Which solvable potential comes closest to a sum of two powers?

In the continuum in three dimensions, H = −∇² + V(r) (ħ = 1, mass ½), with V(r) = r² − 15/r^(3/2). With n radial nodes, bound the levels (n = 0, ℓ = 0), (n = 0, ℓ = 1), (n = 1, ℓ = 0) and (n = 1, ℓ = 1) by pointwise comparison with solvable potentials. Errors, in brackets, are relative to the kinetic energy.

Bounds are rounded outwards (lower ones down, upper ones up). Errors and the gap come from the printed numbers.

Let U be V plus the centrifugal term. If U − W ≥ c everywhere, min–max puts each level above c plus W's level, and U − W ≤ c puts it below. Each c is proved in interval arithmetic, for rounded parameters. Only some of the forms tried are listed. On each side the last is the best, leaving aside any that barely improves on a simpler one. Errors are measured from the middle of the node count's interval.

For n = 0, ℓ = 0, U = r² − 15/r^(3/2), and a validated node count gives −15118.1 < E < −15118.0, with a kinetic energy near 45400.
- The Kratzer form, W = s(s − 1)/r² − b/r, has the level −b²/(2n + 2s)². With s = 0.66 and b = 251: W = −0.2244/r² − 251/r and U − W ≥ 73.8, tightest at r ≈ 0.00090 and 4.9. Adding −(251/1.32)² ≈ −36157.6 gives E ≥ −36084 (46%).
- The Eckart form, W = s(s − 1)α²/sinh²(αr) − bα coth(αr), has the level −b²/(2n + 2s)² − α²(n + s)² if b > 2α(n + s)². With α = 175, s = 0.78 and b = 357: W = −5255.25/sinh²(175r) − 62475 coth(175r) and U − W ≥ 50830.8, tightest at r ≈ 0.00066 and 0.0068. Adding −(357/1.56)² − 136.5² ≈ −71002.81 gives E ≥ −20173 (11%).
- The oscillator form, W = s(s − 1)/r² + b²r², has the level b(4n + 2s + 1). With s = 1 and b = 943: W = 889249r² and U − W ≤ −3297.7, tightest at r ≈ 0.040. Adding 943·3 ≈ 2829.0 gives E ≤ −468 (32%).
The gap is 43%. This is how far the two best curves lie from U:
r | 0.0012 | 0.0031 | 0.007 | 0.013 | 0.023
probability inside r | 2% | 15% | 50% | 83% | 98%
Eckart, below | 7616 | 4710 | 6 | 3086 | 7390
oscillator, above | 357547 | 83617 | 22358 | 6972 | 1473

For n = 0, ℓ = 1, U = r² − 15/r^(3/2) + 2/r², and a validated node count gives −134.33 < E < −134.32, with a kinetic energy near 403.
- Kratzer, with s = 1.24 and b = 33.9: W = 0.2976/r² − 33.9/r and U − W ≥ 15.9, tightest at r ≈ 0.054 and 2.2. Adding −(33.9/2.48)² ≈ −186.9 gives E ≥ −171 (9.1%).
- Eckart, with α = 5.9, s = 1.53 and b = 54: W = 28.227429/sinh²(5.9r) − 318.6 coth(5.9r) and U − W ≥ 252.19, tightest at r ≈ 0.040 and 0.15. Adding −(54/3.06)² − 9.027² ≈ −392.91 gives E ≥ −140.8 (1.6%).
- Oscillator, with s = 2 and b = 27.4: W = 2/r² + 750.76r² and U − W ≤ −158.7, tightest at r ≈ 0.30. Adding 27.4·5 ≈ 137.0 gives E ≤ −21 (28%).
- The trigonometric Rosen–Morse form, W = s(s − 1)α²/sin²(αr) − bα cot(αr), has the level −b²/(2n + 2s)² + α²(n + s)² inside a wall at π/α. With α = 0.19, s = 2 and b = 63.5: W = 0.0722/sin²(0.19r) − 12.065 cot(0.19r) and U − W ≤ 183.7, tightest at r ≈ 15. Adding 0.38² − (63.5/4)² ≈ −251.9 gives E ≤ −68 (16%).

For n = 1, ℓ = 0, U = r² − 15/r^(3/2), and a validated node count gives −564.8 < E < −564.7, with a kinetic energy near 1690.
- Eckart, with α = 40, s = 0.68 and b = 267: W = −348.16/sinh²(40r) − 10680 coth(40r) and U − W ≥ 9748.8, tightest at r ≈ 0.00090 and 0.045. Adding −(267/3.36)² − 67.2² ≈ −10830.4 gives E ≥ −1082 (31%).
- Oscillator, with s = 1 and b = 3.39: W = 11.4921r² and U − W ≤ −25.4, tightest at r ≈ 1.0. Adding 3.39·7 ≈ 23.7 gives E ≤ −1 (33%).

For n = 1, ℓ = 1, U = r² − 15/r^(3/2) + 2/r², and a validated node count gives −21.70 < E < −21.69, with a kinetic energy near 67.3.
- Kratzer, with s = 1.07 and b = 30.2: W = 0.0749/r² − 30.2/r and U − W ≥ 14.27, tightest at r ≈ 0.071 and 2.0. Adding −(30.2/4.14)² ≈ −53.21 gives E ≥ −39.0 (26%).
- Eckart, with α = 2.5, s = 1.39 and b = 42.1: W = 3.388125/sinh²(2.5r) − 105.25 coth(2.5r) and U − W ≥ 88.56, tightest at r ≈ 0.048 and 0.49. Adding −(42.1/4.78)² − 5.975² ≈ −113.27 gives E ≥ −24.8 (4.6%).
- Oscillator, with s = 2 and b = 1.82: W = 2/r² + 3.3124r² and U − W ≤ −13.32, tightest at r ≈ 1.6. Adding 1.82·9 ≈ 16.38 gives E ≤ 3.1 (37%).

By these comparisons, the step from (n = 1, ℓ = 0) up to (n = 0, ℓ = 1) is between −140 and 1014, which leaves their order open.